The dipole moment μ_z of HBPH from energy bounds alone

HBPH is linear, in the order H–B–P–H′ along z. It has B–H = 1.18 Å, B–P = 1.64 Å and P–H′ = 1.39 Å. Ĥ is the Coulomb Hamiltonian of 10 electrons (12 more are frozen) in 9 orbitals: 5σ² 6σ² 7σ² 2π⁴ of Hartree–Fock (RHF) in cc-pVDZ, and the span of their 4 most occupied MP2 natural virtuals. Its rounded integrals define a finite-basis problem, not the continuum one. Energies are in mEh, with totals counted from E(RHF) = −366.473 Eh. The Fock levels are 5σ −856 (60% on P), 6σ −660 (31% on B), 7σ −572 (38% on B), 2π −337 (70% on P), 3π 186 (69% on B), 8σ 217 (40% on P) and 9σ 493 (46% on B). Percentages are uncertified weights of orbitals on atoms and, below, of vectors in excitations i → a of the RHF determinant (only the largest are listed).

ψ is the lowest of 1436 ¹A₁ states (in C₂v), and A is the dipole moment μ_z, Σqz over all charges q, about the centre of nuclear charge (in D). Operators are projected on these states. Enclose ⟨A⟩ in ψ from the concavity of the lowest energy of Ĥ + λA, using a sharp floor under the second level and these trial states, found anew at each λ in fixed orbitals: configuration interaction truncated by excitation rank. Bounds are rounded outwards. Widths are taken from the printed bounds; other table entries, intermediate steps and diagnostics use unrounded values.

As exceptions, the worked example's bounds on ⟨A⟩, its δ, each λ* and ratios quoted in the text come from the printed numbers. The Ritz bound U is rounded up, and Temple's L down.

Shell by shell, RHF gives −9.478 (frozen electrons) − 2×1.278 (5σ) + 2×1.909 (6σ) + 2×4.128 (7σ) + 4×0.210 (2π) ≈ 0.88. A's spectrum lies between A₋ = −36.1 and A₊ = 47.7. With ψ as a trial state, the lowest ¹A₁ level of Ĥ + λ(A − 0.9) obeys E₀(λ) ≤ E₀(0) + λ(⟨A⟩ − 0.9). So ⟨A⟩ is enclosed by a Ritz bound U ≥ E₀(0) and Temple's L = E − σ²/(β − E) ≤ E₀(±λ), where E and σ are a trial state's mean energy and spread. β is the second level (at λ = 0, 93% 2π → 3π) rounded down, and is proved by an untimed Cholesky factorization after lifting the lowest state. λ is in mEh per D.

CISDT (298 functions) has U = −85.7. At λ = 20, L = −120.66 − 82.031²/(127 + 120.66) ≈ −147.9, so ⟨A⟩ ≥ 0.9 + (−147.9 + 85.7)/20 ≈ −2.3. At λ = −20, L = −132.62 − 99.343²/(116 + 132.62) ≈ −172.4, so ⟨A⟩ ≤ 0.9 + (−85.7 + 172.4)/20 ≈ 5.3.
λ | E | σ | β | L | ⟨A⟩
−50 | −347.3 | 99.4 | −94 | −386.3 | ≤ 7.0
−20 | −132.6 | 99.3 | 116 | −172.4 | ≤ 5.3
−10 | −98.9 | 107 | 147 | −145.6 | ≤ 6.9
−5 | −89.7 | 108 | 155 | −137.2 | ≤ 11.2
0 | −85.8 | 106 | 158 | −131.5 | –
5 | −87.0 | 101 | 157 | −128.8 | ≥ −7.8
10 | −93.3 | 94.7 | 151 | −130.1 | ≥ −3.6
20 | −120.7 | 82.0 | 127 | −147.9 | ≥ −2.3
50 | −314.5 | 94.5 | −113 | −358.9 | ≥ −4.6

Summed over excited states, the uncertified curvature −E₀″(0) is χ = 2×2.93²/362 (58% 2π → 3π) + 2×2.27²/518 (30% 7σ → 8σ) + 2×3.35²/592 (47% 2π² → 3π²) + 2×4.32²/619 (29% 6σ → 8σ) + … ≈ 0.196. If the uncertainty δ = U − L(0) = 45.8 and χ stayed constant, ±λ would give a width of 2δ/λ + χλ, which is least, 8.5, at λ* = √(91.6/0.196) ≈ 22. Of the actual 7.6, rounding aside, about 53% comes from curvature, 39% from the errors of L and the rest from the error of U. Upper bounds E cannot replace L: doing so at λ = ±0.5 would claim [1.114, 1.218], and miss the true 1.249.

For each trial space, trying round λ in a range set by λ*, the excitation gap and A's spread, and with the width in units of 0.371, the distance from RHF's 0.878 to the uncertified true 1.249:
trial | dimension | ms each | δ | λ* | best λ tried | lower | upper | width
RHF | 1 | <0.1 | 660 | 82 | ±20 | A₋ | A₊ | 230
CISD | 78 | 0.7 | 57 | 24 | ±20 | −6 | 8 | 38
CISDT | 298 | 6 | 46 | 22 | ±20 | −2.3 | 5.3 | 20
CISDTQ | 751 | 61 | 2.9 | 5.4 | ±5 | 0.0 | 2.3 | 6.2
CISDTQ5 | 1163 | 210 | 1.3 | 3.6 | ±5 | 0.5 | 2.1 | 4.3
CISDTQ56 | 1380 | 340 | 0.023 | 0.48 | ±0.5 | 1.15 | 1.35 | 0.54

From CISDT to CISDTQ56, δ shrinks 2000-fold and the width 38-fold. The RHF value, 0.878, is first excluded by CISDTQ56, and that proves that correlation in this space raises ⟨A⟩ by 0.27 to 0.48 D. ⟨A⟩ is positive, as CISDTQ5 is the first to prove, so that the H end is the negative one. Of the uncertified shift, 0.371, changes of occupation (chiefly 6σ −0.017, 7σ −0.021, 2π −0.129, 3π +0.124 and 8σ +0.045) supply 0.092. The other 0.279 is off-diagonal, A_pq times the density matrix, with its largest terms from 2π–3π (4×3.74×0.0247 ≈ 0.37), 7σ–8σ (2×2.78×(−0.0241) ≈ −0.13) and 6σ–7σ (2×6.47×0.00656 ≈ 0.085).

Varying B–P, with new orbitals but λ kept near its best value above, CISDTQ56 gives:
B–P | RHF value | β − U | δ | λ | lower | upper
1.40 Å | 1.92 | 312 | 0.016 | ±0.5 | 1.91 | 2.07
1.64 Å | 0.88 | 250 | 0.023 | ±0.5 | 1.15 | 1.35
1.90 Å | −0.31 | 191 | 0.068 | ±1 | 0.32 | 0.71
2.20 Å | −1.62 | 135 | 0.32 | ±2 | −0.58 | 0.37
2.60 Å | −3.21 | 56 | 2.6 | ±2 | −2.3 | 1.2

So ⟨A⟩ falls at each step up to 1.90 Å.